First stop band for sound in a laminate of three layers

Longitudinal waves cross an infinite laminate of period 1, obeying −(p u′)′ = λ w u with λ = (2πν)². Its layers have thicknesses d = 0.7, 0.1 and 0.2, moduli p = 1, 4 and 10, and densities w = 3, 3 and 2. Bound the frequencies ν₁ and ν₂ at the edges of the first gap.

Bounds are rounded outwards (lower ones down, upper ones up). Percentages come from the printed numbers, and those after “at least” are rounded down.

The edges are the two lowest antiperiodic eigenvalues λⱼ = 1/xⱼ, and by Hadamard's theorem the period's transfer matrix has (2 + tr T)/4 = Π(1 − λxⱼ). A layer with r = d/p, m = wd and φ² = λrm multiplies (u, pu′) by [[cos φ, r sin φ/φ], [−λm sin φ/φ, cos φ]]. The running product T is a power series with exact rational coefficients, shown here cut short and rounded:

through layer | r | m | T₁₁ | T₁₂ | T₂₁ | T₂₂
1 | 0.7 | 2.1 | 1 − 0.735λ + 0.0900375λ² | 0.7 − 0.1715λ | −2.1λ + 0.5145λ² | 1 − 0.735λ + 0.0900375λ²
2 | 0.025 | 0.3 | 1 − 0.79125λ + 0.10572λ² | 0.725 − 0.19253λ | −2.4λ + 0.74325λ² | 1 − 0.94875λ + 0.14451λ²
3 | 0.02 | 0.4 | 1 − 0.84325λ + 0.12382λ² | 0.745 − 0.21443λ | −2.8λ + 1.0699λ² | 1 − 1.2428λ + 0.22571λ²

The full, unrounded product has
(2 + tr T)/4 ≈ 1 − 0.5215 λ + 0.0873816 λ² − 0.00574711 λ³ + 0.000200452 λ⁴ − 4.32604×10⁻⁶ λ⁵ + …

The xⱼ are the Green's operator's eigenvalues, all positive, and Newton's identities give its traces sₙ = Σ xⱼⁿ:
s₁ = Σr Σm/4 = 0.745×2.8/4 = 0.5215
s₂ ≈ 0.5215 s₁ − 0.0873816 × 2 ≈ 0.0971991
s₃ ≈ 0.5215 s₂ − 0.0873816 s₁ + 0.00574711 × 3 ≈ 0.0223612
s₄ ≈ 0.5215 s₃ − 0.0873816 s₂ + 0.00574711 s₁ − 0.000200452 × 4 ≈ 0.00536326
s₅ ≈ 0.5215 s₄ − 0.0873816 s₃ + 0.00574711 s₂ − 0.000200452 s₁ + 4.32604×10⁻⁶ × 5 ≈ 0.00131869

Since x₁ ≤ s₁, ν₁ ≥ 0.220 (Lyapunov, Krein). The ratio sₙ/sₙ₋₁ bounds x₁ from below, being a weighted mean of the xⱼ. Likewise the roots of (s₃ − xs₂)(s₅ − xs₄) = (s₄ − xs₃)² are Ritz values, and bound x₁ and x₂ from below. From these s₂ to s₅, x² − 0.38751x + 0.033971 ≈ 0, so x₁ ≥ 0.25350 and x₂ ≥ 0.134. Each leaves less of s₅ for the other: x₁⁵ + x₂⁵ ≤ s₅, with x₂ ≤ x₁, gives x₁ ≤ 0.26372 and x₂ ≤ 0.194. The exact traces confirm all four. Without rounding, in terms of ν = 1/(2π√x), and ending at other traces, against a true gap of about 0.07488 (uncertified, from the roots of 2 + tr T):

last trace | ν₁ | ν₂ | share of the gap proved
1 | ≥ 0.220 | ≥ 0.311 | none
2 | [0.285, 0.369] | ≥ 0.338 | none
3 | [0.299, 0.332] | ≥ 0.341 | 12.0%
4 | [0.305, 0.324] | [0.347, 0.799] | 30.7%
5 | [0.3099, 0.3161] | [0.361, 0.435] | 60.0%
6 | [0.31198, 0.31281] | [0.380, 0.394] | 89.7%
7 | [0.312284, 0.312364] | [0.3860, 0.3881] | 98.3%
8 | [0.3123137, 0.3123212] | [0.38703, 0.38732] | 99.8%
9 | [0.3123164, 0.3123172] | [0.387173, 0.387215] | 99.97%

Nine traces take 18 ms and forbid 0.3123172 < ν < 0.387173, a band 21% as wide as its central frequency. By their upper bounds, the two edges supply at least 49% and 32% of s₁, and 78% and 21% of s₃. The travel time is Σ√(rm) ≈ 1.212 + 0.08660 + 0.08944, so Bragg's condition gives ν ≈ 0.360, inside the gap.